Choosing moments to bound the energy of a seven-site cluster with 13 bonds in the Hubbard model

The seven sites have one orbital each, and the 13 bonds are 1–2–…–7, 2–4, 2–6, 2–7, 3–6, 3–7, 4–7 and 5–7. The Hamiltonian is H = −Σ tᵢⱼhᵢⱼ + U Σ nᵢ↑nᵢ↓, where hᵢⱼ = Σσ (c†ᵢσ cⱼσ + h.c.) hops along a bond. The hopping tᵢⱼ is −0.5 on 3–4 and 3–6, and −1 on the other bonds, with U = 4.

E₀ is the lowest energy of this finite lattice model with five electrons. Which of 10 families of constraints raise a lower bound on it most cheaply?

Bounds are rounded outwards (lower ones down, upper ones up), and in the table of candidates, shares between 1.5% and 2% are rounded down. Unless stated otherwise, gaps and percentages come from the printed numbers.

The one-electron levels are −2.142, −1.402, −1.120, 0, 0.049, 0.802 and 3.814, so five free electrons leave an open shell, with one in the orbital at −1.120, at a total of −8.21. With the interaction, the best determinant found gives E₀ ≤ −5.3381, and a Lanczos vector of spin 1/2 over 735 determinants gives E₀ ≤ −6.0516. Their difference, 0.7135, serves as the correlation energy.

A ground state chosen with total Sᶻ = ½ makes the matrix ⟨A†B⟩ positive semidefinite for A, B in any list of operators, and has ⟨A†(Σnᵢ − 5)⟩ = ⟨A†(Sᶻ − ½)⟩ = 0, so the least ⟨H⟩ under these conditions is a lower bound. The first list has 1, cᵢσ, nᵢ, nᵢ↑nᵢ↓, cᵢ↑cᵢ↓, the spins Sᵢ and their adjoints. Operators that lead to an impossible sector are set to annihilate the state. Averaging over the symmetry (4↔6) leaves 223 unknown moments, and the bound is −8.1338. No state has the optimal moments found. They make site 7 empty, single and double with probabilities p₀ = 0.000, p₁ = 1.000 and p₂ = 0.000, for which Cauchy–Schwarz limits √(⟨h₂₇⟩² + ⟨h₃₇⟩² + ⟨h₄₇⟩² + ⟨h₅₇⟩² + ⟨h₆₇⟩²) to √(8p₁)(√p₀ + √p₂) = 0.00, yet they have √(0.084² + 1.214² + 0.405² + 0.923² + 0.405²) = 1.63.

At site 5 the equations of motion are
  [c₅↑, H] = c₄↑ + c₆↑ + c₇↑ + 4n₅↓c₅↑,
  [n₅↓c₅↑, H] = 4n₅↓c₅↑ + (n₅↓c₄↑ − S⁻₅c₄↓ + c†₄↓c₅↑c₅↓) + (n₅↓c₆↑ − S⁻₅c₆↓ + c†₆↓c₅↑c₅↓) + (n₅↓c₇↑ − S⁻₅c₇↓ + c†₇↓c₅↑c₅↓).
They suggest some of these 10 candidates, each taken together with adjoints, spin-rotated images and i ↔ j:
- Hubbard operators: nᵢ↓cᵢ↑ on the 7 sites
- hops: Σσ c†ᵢσ cⱼσ on the 13 bonds
- triplet pairs: cᵢ↑cⱼ↑ on the 13 bonds
- spin-dressed electrons: Sᶻᵢcⱼ↑ + S⁻ᵢcⱼ↓ on the 13 bonds
- charge-dressed electrons: nᵢcⱼ↑ on the 13 bonds
- spin-3/2 operators: S⁺ᵢcⱼ↓ on the 13 bonds
- assisted hops: Σσ (nᵢ,−σ − ½)c†ᵢσ cⱼσ on the 13 bonds
- distant spin dressings: Sᶻᵢcₖ↑ + S⁻ᵢcₖ↓ on the 7 pairs i, k two bonds apart
- distant hops: c†ᵢσ cₖσ′ on the 7 pairs i, k two bonds apart
- three-site density matrices: ρ ⪰ 0 on the 23 connected triples

Each round tries every candidate left. The table gives the share of the remaining gap that it closes, and in brackets the moments that it adds. Of those that close at least 2% and a third of the round's largest share, the best per added moment is kept. A row ends when its family is kept, and too large means over 3500 moments. We stop after six rounds. Figures for sets whose bounds aren't printed use unrounded values.

candidate | round 1 | round 2 | round 3 | round 4 | round 5 | round 6
Hubbard operators | 72% (94)
hops | 13% (248) | 0% (212) | 3% (149) | 5% (120) | 5% (76)
triplet pairs | 1% (196) | 0% (178) | 0% (178) | 0% (178) | 0% (126) | 0% (123)
spin-dressed electrons | <0.1% (570) | 66% (646)
charge-dressed electrons | 20% (500) | 31% (546) | 30% (842) | 33% (1007)
spin-3/2 operators | <0.1% (845) | 3% (930) | 20% (790) | 23% (805) | too large | too large
assisted hops | 29% (678) | 11% (618) | 1.9% (558) | 4% (514) | 2% (401) | 12% (535)
distant spin dressings | <0.1% (242) | 12% (299) | 43% (616)
distant hops | 8% (352) | 0% (330) | 1.5% (257) | 3% (200) | 1% (156) | 3% (302)
three-site density matrices | 68% (2452) | 51% (2364) | 37% (1934) | 32% (1808) | too large | too large

round | added | moments | largest block | seconds for the kept set | E₀ ≥ | gap/correlation energy
1 | Hubbard operators | 317 | 17 | 0.07 | −6.6338 | 82%
2 | spin-dressed electrons | 963 | 30 | 0.5 | −6.2479 | 28%
3 | distant spin dressings | 1579 | 41 | 3.7 | −6.1629 | 16%
4 | charge-dressed electrons | 2586 | 59 | 12 | −6.1258 | 10%
5 | hops | 2662 | 59 | 13 | −6.1221 | 9.9%
6 | assisted hops | 3197 | 71 | 17 | −6.1138 | 8.7%

The spin-dressed electrons work together with the Hubbard operators: they raise the bound by under 0.001 in round 1, but by 0.3859 in round 2. Once the Hubbard operators are in, the gain from three-site density matrices falls from 1.410 to 0.298. Leaving one family out of the final set multiplies its gap by 4.5 (Hubbard operators), 3.9 (spin-dressed electrons), 1.92 (distant spin dressings), 1.37 (charge-dressed electrons), 1.17 (hops) and 1.13 (assisted hops).

Here are some uncertified moments of the optima found, beside the symmetry-averaged trial state's. Spin correlations are left out where the energy needn't fix them yet.

moment | round 1 | round 2 | round 6 | trial state
⟨n₁⟩ | 0.638 | 0.717 | 0.735 | 0.746
⟨n₂⟩ | 0.739 | 0.787 | 0.800 | 0.808
⟨n₃⟩ | 0.781 | 0.760 | 0.765 | 0.753
⟨n₄⟩ | 0.663 | 0.635 | 0.623 | 0.627
⟨n₅⟩ | 0.694 | 0.682 | 0.677 | 0.668
⟨n₁↑n₁↓⟩ | 0.009 | 0.017 | 0.020 | 0.022
⟨n₂↑n₂↓⟩ | 0.030 | 0.075 | 0.084 | 0.092
⟨n₃↑n₃↓⟩ | 0.014 | 0.016 | 0.022 | 0.024
⟨n₄↑n₄↓⟩ | 0.022 | 0.024 | 0.025 | 0.026
⟨n₅↑n₅↓⟩ | 0.025 | 0.033 | 0.039 | 0.043
⟨h₁₂⟩ | −1.123 | −1.131 | −1.143 | −1.174
⟨h₂₃⟩ | −0.602 | −0.700 | −0.759 | −0.787
⟨h₂₄⟩ | −0.550 | −0.602 | −0.561 | −0.536
⟨h₂₇⟩ | −0.231 | −0.208 | −0.227 | −0.246
⟨h₃₄⟩ | −0.157 | −0.191 | −0.252 | −0.297
⟨S₁·S₂⟩ | – | −0.230 | −0.256 | −0.275
⟨S₂·S₃⟩ | – | −0.063 | −0.071 | −0.064
⟨S₂·S₄⟩ | – | −0.052 | −0.039 | −0.034
⟨S₂·S₇⟩ | – | 0.017 | 0.009 | 0.014

The mean occupations per one-electron orbital, each rounded on its own, are:

level | round 1 | round 2 | round 6 | trial state
−2.142 | 1.815 | 1.842 | 1.825 | 1.828
−1.402 | 1.306 | 1.190 | 1.111 | 1.060
−1.120 | 1.316 | 1.460 | 1.540 | 1.601
0.000 | 0.193 | 0.141 | 0.116 | 0.115
0.049 | 0.339 | 0.232 | 0.276 | 0.259
0.802 | 0.029 | 0.116 | 0.109 | 0.112
3.814 | 0.003 | 0.019 | 0.023 | 0.025

With the multipliers checked in interval arithmetic, the families kept give −6.1138 ≤ E₀ ≤ −6.0516. For other values of U, here is the bracket with the first list and Hubbard operators, and the share of it that one more family closes. Families that would need 1800 moments or more in the original model are left out.

U | −8 | −2 | 1 | 2 | 8 | 16
E₀ ≤ | −20.455 | −10.589 | −7.311 | −6.718 | −5.473 | −5.104
E₀ ≥ | −21.478 | −10.872 | −7.433 | −7.035 | −6.349 | −6.158
hops | <0.1% | 0% | 0% | 0% | 0% | 0%
triplet pairs | 0% | 0% | 0% | 0% | 0% | 0%
spin-dressed electrons | 16% | 40% | 62% | 63% | 69% | 69%
charge-dressed electrons | 38% | 50% | 38% | 32% | 35% | 37%
spin-3/2 operators | 6% | 3% | 13% | 9% | 2% | 1%
assisted hops | 3% | <0.1% | <0.1% | 3% | 24% | 31%
distant spin dressings | 3% | 9% | 26% | 20% | 11% | 10%
distant hops | 0% | 3% | 4% | 1% | 0% | 0%